A sum of squares for a compass model on an infinite ladder with crossed diagonals

Each site has a spin ½ with Pauli matrices X, Y, Z, and a string is a product of these. H is the sum of h over all shifts of the site numbers by multiples of 2. Enclose the ground-state energy per cell, e₀, for
  (a) h = Y₁Y₂ + X₁X₃ + Z₁Z₄ + 4X₂X₃ + 4X₂X₄
  (b) h = X₁X₂ + Y₁Y₃ + 3Z₁Z₄ + 3X₂X₃ + Y₂Y₄
  (c) h = −2X₁X₂ − 2Z₁Z₃ − Y₁Y₄ − X₂X₃ − 2Z₂Z₄

Bounds are rounded outwards (lower ones down, upper ones up). Unless stated otherwise, percentages come from the rounded numbers as printed.

(a) Giving each term its own lowest eigenvalue, e₀ ≥ −11. The aim is to write the energy as a constant plus squares A†A, whose means cannot be negative. H is unchanged by shifts. Average the ground state over them, and write ≃ between operators that then have equal means. In A†A, two strings with real coefficients leave a cross term only if they commute, and a relative factor i reverses that. Take
  A₁ = 1 + 9Y₃Y₄ + iZ₁Y₃X₄ − iX₁Z₃Y₄ − 4iY₃Z₄X₅ − 4iY₃Z₄X₆
    A₁†A₁ = 116 + 18Y₃Y₄ + 18Z₁Z₄ + 18X₁X₃ + 72X₄X₅ + 72X₄X₆ + 8X₁X₃X₄X₅ + 8X₁X₃X₄X₆ + 32X₅X₆ ≃ 116 + 18Y₁Y₂ + 18Z₁Z₄ + 18X₁X₃ + 72X₂X₃ + 72X₂X₄ + 8X₁X₃X₄X₅ + 8X₁X₃X₄X₆ + 32X₁X₂
Let W = A₁†A₁, and compare it with the energy term by term:
operator | coefficient in W | in 18h
Y₁Y₂ | 18 | 18
X₁X₃ | 18 | 18
Z₁Z₄ | 18 | 18
X₂X₃ | 72 | 72
X₂X₄ | 72 | 72
X₁X₃X₄X₅ | 8 | 0
X₁X₃X₄X₆ | 8 | 0
X₁X₂ | 32 | 0
1 | 116 | 0
So 18h ≃ W − 116 − 8X₁X₃X₄X₅ − 8X₁X₃X₄X₆ − 32X₁X₂. As ⟨W⟩ ≥ 0 and no string's mean exceeds 1 in size, e₀ ≥ (−116 − 8 − 8 − 32)/18 = −82/9 ≥ −9.1112.

For an upper bound, take the uniform mixture with X₂X₃ = X₂X₄ = −1, repeated every two sites. Only products of the fixed strings have nonzero means, so ⟨Y₁Y₂⟩ = ⟨Z₁Z₄⟩ = 0, ⟨X₁X₃⟩ = −1. This gives ⟨h⟩ = −1 + 4·(−1) + 4·(−1) = −9.

Hence −9.1112 ≤ e₀ ≤ −9, a gap of 1.2% of the trial energy's depth below the spectrum's mean (at 0). A ring of 12 sites gives −9.056 (uncertified).

(b) Term by term, e₀ ≥ −9. Average as before. Take
  A₁ = 5Y₁Y₃ − Y₃Y₅ − 3iZ₁X₂Y₃ + 3iX₁Y₃Z₄
    A₁†A₁ = 44 − 10Y₁Y₅ + 30X₁X₂ + 30Z₁Z₄
  A₂ = 6 + Y₁Y₃ + 3X₂X₃ + 2X₃X₄ + Y₃Y₅ + 3Z₃Z₆
    A₂² = 60 + 12Y₁Y₃ + 36X₂X₃ + 24X₃X₄ + 12Y₃Y₅ + 36Z₃Z₆ + 2Y₁Y₅ + 12X₂X₄ ≃ 60 + 24Y₁Y₃ + 36X₂X₃ + 24X₁X₂ + 36Z₁Z₄ + 2Y₁Y₅ + 12X₂X₄
  A₃ = 10X₄ + 6X₅ − 2X₆ + 4iY₂Z₄ − 5iZ₁Y₄
    A₃†A₃ = 181 + 120X₄X₅ − 40X₄X₆ + 80Y₂Y₄ + 100Z₁Z₄ − 24X₅X₆ ≃ 181 + 120X₂X₃ − 40X₂X₄ + 80Y₂Y₄ + 100Z₁Z₄ − 24X₁X₂
Let W = 2A₁†A₁ + 10A₂² + 3A₃†A₃:
operator | in W | in 240h
X₁X₂ | 2·30 + 10·24 + 3·(−24) = 228 | 240
Y₁Y₃ | 10·24 = 240 | 240
Z₁Z₄ | 2·30 + 10·36 + 3·100 = 720 | 720
X₂X₃ | 10·36 + 3·120 = 720 | 720
Y₂Y₄ | 3·80 = 240 | 240
Y₁Y₅ | 2·(−10) + 10·2 = 0 | 0
X₂X₄ | 10·12 + 3·(−40) = 0 | 0
1 | 2·44 + 10·60 + 3·181 = 1231 | 0
So 240h ≃ W − 1231 + 12X₁X₂. Thus e₀ ≥ (−1231 − 12)/240 = −1243/240 ≥ −5.1792.

For an upper bound, take the state (unnormalized, with Z = 1 on ↑), repeated every two sites:
  2|↑↑⟩ − 3|↑↓⟩ + 3|↓↑⟩ − 2|↓↓⟩ on sites 1 and 4, with ⟨X₁⟩ = 12/13, ⟨Y₁⟩ = ⟨Y₄⟩ = 0, ⟨X₄⟩ = −12/13, ⟨Z₁Z₄⟩ = −5/13
A term's mean is the product of its parts' means in the blocks. This gives ⟨h⟩ = (12/13)·(−12/13) + 3·(−5/13) + 3·(−12/13)·(12/13) = −771/169 ≤ −4.5621.

Hence −5.1792 ≤ e₀ ≤ −4.5621, a gap of 14% of the trial energy's depth below the spectrum's mean (at 0). A ring of 12 sites gives −4.744. Of the unrounded lower bound's slack in that ring, in shares rounded to add up, the squares in turn hold 15%, 32%, 50%, and the leftover terms 3%.

(c) Term by term, e₀ ≥ −8. Average as before. Take
  A₁ = 4X₃X₄ − 2X₅X₆ − iX₁Y₂Z₄ + 3iZ₂X₃Y₄
    A₁†A₁ = 30 − 16X₃X₄X₅X₆ − 8X₁Y₂X₃Y₄ − 24Z₂Z₄ − 6X₁X₂X₃X₄ ≃ 30 − 22X₁X₂X₃X₄ − 8X₁Y₂X₃Y₄ − 24Z₂Z₄
  A₂ = 8 − 3X₃X₄ − 3Y₃Y₆ − 7Z₄Z₆ − 3X₅X₆ − iX₁Y₂Z₄ − 2iX₂Y₃Z₅
    A₂†A₂ = 145 − 48X₃X₄ − 48Y₃Y₆ − 112Z₄Z₆ − 48X₅X₆ + 18X₃X₄X₅X₆ + 6X₁Y₂X₃Y₄ − 12X₂Z₃X₄Z₅ + 12X₂Y₃Y₅X₆ ≃ 145 − 96X₁X₂ − 48Y₁Y₄ − 112Z₂Z₄ + 18X₁X₂X₃X₄ + 6X₁Y₂X₃Y₄ − 12X₂Z₃X₄Z₅ + 12X₂Y₃Y₅X₆
  A₃ = 6 − X₃X₄ − 6Z₃Z₅ − Y₃Y₆ − X₅X₆ + 3iX₂Y₃Z₅
    A₃†A₃ = 84 − 12X₃X₄ − 72Z₃Z₅ − 12Y₃Y₆ − 12X₅X₆ + 2X₃X₄X₅X₆ + 6X₂Z₃X₄Z₅ − 36X₂X₃ − 6X₂Y₃Y₅X₆ ≃ 84 − 24X₁X₂ − 72Z₁Z₃ − 12Y₁Y₄ + 2X₁X₂X₃X₄ + 6X₂Z₃X₄Z₅ − 36X₂X₃ − 6X₂Y₃Y₅X₆
Let W = A₁†A₁ + A₂†A₂ + 2A₃†A₃:
operator | in W | in 72h
X₁X₂ | −96 + 2·(−24) = −144 | −144
Z₁Z₃ | 2·(−72) = −144 | −144
Y₁Y₄ | −48 + 2·(−12) = −72 | −72
X₂X₃ | 2·(−36) = −72 | −72
Z₂Z₄ | −24 − 112 = −136 | −144
X₁X₂X₃X₄ | −22 + 18 + 2·2 = 0 | 0
X₁Y₂X₃Y₄ | −8 + 6 = −2 | 0
X₂Z₃X₄Z₅ | −12 + 2·6 = 0 | 0
X₂Y₃Y₅X₆ | 12 + 2·(−6) = 0 | 0
1 | 30 + 145 + 2·84 = 343 | 0
So 72h ≃ W − 343 − 8Z₂Z₄ + 2X₁Y₂X₃Y₄. Thus e₀ ≥ (−343 − 8 − 2)/72 = −353/72 ≥ −4.9028.

For an upper bound, take the state, repeated every two sites:
  |↑↓⟩ + 7|↓↑⟩ on sites 1 and 2, with ⟨X₁⟩ = ⟨Y₁⟩ = ⟨X₂⟩ = ⟨Y₂⟩ = 0, ⟨Z₁⟩ = −24/25, ⟨Z₂⟩ = 24/25, ⟨X₁X₂⟩ = 7/25
This gives ⟨h⟩ = −2·(7/25) − 2·(−24/25)·(−24/25) − 2·(24/25)·(24/25) = −4.2464.

Hence −4.9028 ≤ e₀ ≤ −4.2464, a gap of 15% of the trial energy's depth below the spectrum's mean (at 0). A ring of 12 sites gives −4.412. The squares hold 16%, 38%, 38%, and the leftover terms 8%.